Rydberg blockade on a 10-site patch of the square lattice, at detuning Δ = 3

10 atoms sit on a square grid of spacing 1 (dots are empty):
  .  1  .  .  .
  2  3  4  5  .
  .  6  7  8  9
  .  .  . 10  .
A radius of 1.6 blockades 21 pairs: 1–2, 1–3, 1–4, 2–3, 2–6, 3–4, 3–6, 3–7, 4–5, 4–6, 4–7, 4–8, 5–7, 5–8, 5–9, 6–7, 7–8, 7–10, 8–9, 8–10, 9–10. No such pair may be doubly excited. In units of half the Rabi frequency, H = −Σ σˣᵢ − Δk on the allowed configurations, where k counts excited atoms and Δ = 3. Bound the lowest energy E₀.

Bounds, including those on Hψ/ψ, ⟨k⟩ and the cliques' levels, are rounded outwards (lower ones down, upper ones up). Widths come from the printed bounds.

Keeping the blockade only inside the cliques {1,2}, {3,4,6,7}, {5,8,9}, {10} enlarges the space, which can only lower the energy. Each clique is then a superatom whose drive grows as √size, with lowest level −(3 + √(9 + 4×4))/2 = −4, −(3 + √(9 + 4×3))/2 > −3.792, −(3 + √(9 + 4×2))/2 > −3.562 and −(3 + √(9 + 4×1))/2 > −3.303, so E₀ ≥ −4 − 3.792 − 3.562 − 3.303 = −14.657.

Off-diagonal elements are ≤ 0, so E₀ ≥ min Hψ/ψ for any ψ > 0 (Barta). The N(k) configurations with k excitations leave at most F(k) atoms free to be excited. Take ψ = 1.47ᵏ. Then Hψ/ψ (last column) is lowest for an excited set that leaves the most free:
k | N | such a set | its free atoms | F | −k/1.47 − 3k − 1.47F ≥
0 | 1 | {} | {1…10} | 10 | −14.7
1 | 10 | {1} | {5…10} | 6 | −12.51
2 | 24 | {1,6} | {5,8,9,10} | 4 | −13.25
3 | 12 | {1,5,6} | {10} | 1 | −12.52
4 | 1 | {1,5,6,10} | {} | 0 | −14.73
So this ψ gives E₀ ≥ −14.73. From above, ψ = 8.1ᵏ weights the rows by N×65.61ᵏ, mostly k = 3 (15.4%) and k = 4 (84.1%). The unrounded weights give ⟨k⟩ ≥ 3.836, so E₀ ≤ −(3 + 2/8.1)⟨k⟩ ≤ −12.45.

Now let ψ be any function of k. Barta gives E₀ ≥ −13.53 if every ratio r(k) = ψ(k+1)/ψ(k) has F(k)r(k) ≤ 13.53 − 3k − k/r(k−1). Rounding each down:
  r(0) = 13.53/10 → 1.353
  r(1) = (13.53 − 3 − 1/1.353)/6 → 1.631
  r(2) = (13.53 − 6 − 2/1.631)/4 → 1.575
  r(3) = (13.53 − 9 − 3/1.575)/1 → 2.625
and finally 13.53 − 12 − 4/2.625 ≈ 0.0062 ≥ 0. This is a tridiagonal eigenproblem with squared off-diagonals (k+1)F(k) = 10, 12, 12, 4. Rayleigh's upper bound replaces F(k) by its mean (k+1)N(k+1)/N(k), giving 10, 2²×24/10 ≈ 9.60, 3²×12/24 ≈ 4.50, 4²×1/12 ≈ 1.33.

Or each excited atom brings its own factor:
atoms | neighbours | factor | true occupation ≈
1, 10 | 1: {2,3,4} | 2.61 | 0.91
2, 9 | 2: {1,3,6} | 0.75 | 0.001
5, 6 | 5: {4,7,8,9} | 2.61 | 0.91
3, 8 | 3: {1,2,4,6,7} | 0.27 | 0.001
4, 7 | 4: {1,3,5,6,7,8} | 0.53 | <0.0001
Of the 48 configurations, none is worse than the first of these three:
  {2,4,9} excited, none free: −9 − 2/0.75 − 1/0.53 ≥ −13.554
  none excited, all free: −4×2.61 − 2×0.75 − 2×0.27 − 2×0.53 ≥ −13.540
  {1,5,6,10} excited, none free: −12 − 4/2.61 ≥ −13.533
So E₀ ≥ −13.554, against −14.73 with one factor.

Barta's and Rayleigh's bounds, each optimized separately, with parameters counted after symmetry and widths relative to the 1.2199 that driving provably gains below −12:
  ψ(k), from the two tridiagonal eigenvalues (4 parameters): [−13.5261, −12.5000], 84%
  a factor per excited atom (5 parameters): [−13.5338, −13.2193], 26%
  × a function of k (8 parameters): [−13.2553, −13.2195], 2.9%
  × a factor per free atom (13 parameters): [−13.2214, −13.2199], 0.12%
  × pair factors at distance 2 in the blockade graph (18 parameters): [−13.2212, −13.2199], 0.11%
  eigenvector (all 48 configurations): [−13.2200, −13.2199]

Eigenvectors also give E₀ ≥ −12.3132 at Δ = 2.75 and −14.1386 at 3.25. By concavity in Δ, the ground state's ⟨k⟩ lies between 4(13.2199 − 12.3132) = 3.6268 and 4(14.1386 − 13.2199) = 3.6748. So a measurement finds the one maximum independent set with probability ≥ ⟨k⟩ − 3 ≥ 0.6268 (numerically 0.70).